A parabolic quantum dot with Dresselhaus coupling and an exchange field

An electron in the continuum plane has H = ½π² + ½r² + (1/3)(σ_xπ_x − σ_yπ_y) + ½σ_z, with π = p, Pauli matrices σ and ħ = m = e = 1. Enclose E, the lowest level with J = L_z − σ_z/2 = 3/2.

Bounds, including intermediate ones, are rounded outwards (lower ones down, upper ones up). Relative gaps and percentages come from the printed numbers.

With n₊ and n₋ circular quanta, L_z = n₊ − n₋ and the energy is 1 + n₊ + n₋ + ½σ_z. The coupling raises n₊ while turning ↓ to ↑, with the squared element (1/9)(n₊ + 1), and raises n₋ while turning ↑ to ↓, with (1/9)(n₋ + 1). The sector is a chain with energies aᵢ and bonds bᵢ from i to i + 1:
i | n₊, n₋, spin | aᵢ | bᵢ²
0 | 1, 0, ↓ | 1.5 | 2/9
1 | 2, 0, ↑ | 3.5 | 1/9
2 | 2, 1, ↓ | 3.5 | 1/3
3 | 3, 1, ↑ | 5.5 | 2/9
4 | 3, 2, ↓ | 5.5 | 4/9
5 | 4, 2, ↑ | 7.5 | 1/3
6 | 4, 3, ↓ | 7.5 | 5/9

Read as a gauge field, the coupling costs 1/9, and the diamagnetic inequality gives H ≥ 1 − 1/9 − 0.5 = 7/18.

Cutting the chain gives upper bounds. For lower bounds, Cauchy–Schwarz trades each bond b of the tail for shifts −w and −b²/w of its two sites. If the tail then stays above ε, there are at most as many levels below ε as negative pivots dᵢ = aᵢ − ε − bᵢ²/dᵢ₊₁.

Keep 3 sites, with w alternating between 0.083 and 0.056 from b₂ on. Site 3 becomes 5.5 − 0.056 − (1/3)/0.083 ≥ 1.42793, and site 4 becomes 5.5 − 0.083 − (2/9)/0.056 ≥ 1.44874. Every two sites these rise by 0.66 and 0.016. At ε = 1.39177:
  d₂ = 2.10823 − 0.083 ≈ 2.02523
  d₁ = 2.10823 − (1/9)/2.02523 ≈ 2.0533665
  d₀ = 0.10823 − (2/9)/2.0533665 ≈ 0.0000066
With no negative pivots, E ≥ 1.39177. The plain cut at ε = 1.39189 has
  d₂ = 2.10811
  d₁ = 2.10811 − (1/9)/2.1081 ≈ 2.055403
  d₀ = 0.10811 − (2/9)/2.055403 ≈ −0.0000061
With one negative pivot, E ≤ 1.39189.

Keep 5 sites, with w alternating between 0.074 and 0.056 from b₄ on. Site 5 becomes 7.5 − 0.056 − (4/9)/0.074 ≥ 1.437993993, and site 6 becomes 7.5 − 0.074 − (1/3)/0.056 ≥ 1.473619047. Every two sites these rise by 0.50 and 0.016. At ε = 1.391777329:
  d₄ = 4.108222671 − 0.074 ≈ 4.034223
  d₃ = 4.108222671 − (2/9)/4.034223 ≈ 4.0531384
  d₂ = 2.108222671 − (1/3)/4.0531384 ≈ 2.025981874
  d₁ = 2.108222671 − (1/9)/2.025981874 ≈ 2.0533795786
  d₀ = 0.108222671 − (2/9)/2.0533795786 ≈ 0.00000000017
With no negative pivots, E ≥ 1.391777329. The plain cut at ε = 1.391777357 has
  d₄ = 4.108222643
  d₃ = 4.108222643 − (2/9)/4.108223 ≈ 4.0541306
  d₂ = 2.108222643 − (1/3)/4.0541306 ≈ 2.026001973
  d₁ = 2.108222643 − (1/9)/2.026001973 ≈ 2.0533800947
  d₀ = 0.108222643 − (2/9)/2.0533800947 ≈ −0.00000000063
With one negative pivot, E ≤ 1.391777357.

In exact arithmetic, with gaps relative to the oscillator energy 1:
sites | first w | lower | upper | relative gap | seconds
1 | 0.11 | 1.38 | 1.51 | 0.13 | 0.03
2 | 0.056 | 1.3917 | 1.3945 | 0.0028 | 0.04
3 | 0.083 | 1.39177 | 1.39189 | 1.2e-4 | 0.04
4 | 0.056 | 1.3917773 | 1.3917789 | 1.6e-6 | 0.05
5 | 0.074 | 1.391777329 | 1.391777357 | 2.8e-8 | 0.04

The eigenstate's weights on sites 0 to 4 are about 0.94862, 0.05000, 0.00135, 2.7e-5 and 3.7e-7 (uncertified). They give ⟨σ_z⟩ ≈ −0.900. Second-order perturbation theory from site 0 gives 1.5 − (2/9)/2 ≈ 1.38889, which is below the best lower bound by 0.29% of 1.

The lowest level at six values of J:
J | without the coupling | lower | upper
3/2 | 1.5 | 1.39177 | 1.39178
1/2 | 0.5 | 0.44444 | 0.44445
−1/2 | 1.5 | 1.14120 | 1.14121
−3/2 | 2.5 | 2.00445 | 2.00446
−5/2 | 3.5 | 2.89930 | 2.89931
−7/2 | 4.5 | 3.81054 | 3.81055
Of these, J = 1/2 is the lowest. Any other J has n₊ ≥ 2 or n₋ ≥ 4, so its quanta carry at least 2. Completing squares with a share 0.25 of that energy absorbs the coupling, and leaves at least 1 + 0.75·2 + min(−0.5 − (1/9)/0.25, 0.5 − (1/9)/0.25) ≥ 1.555, so J = 1/2 is the ground state.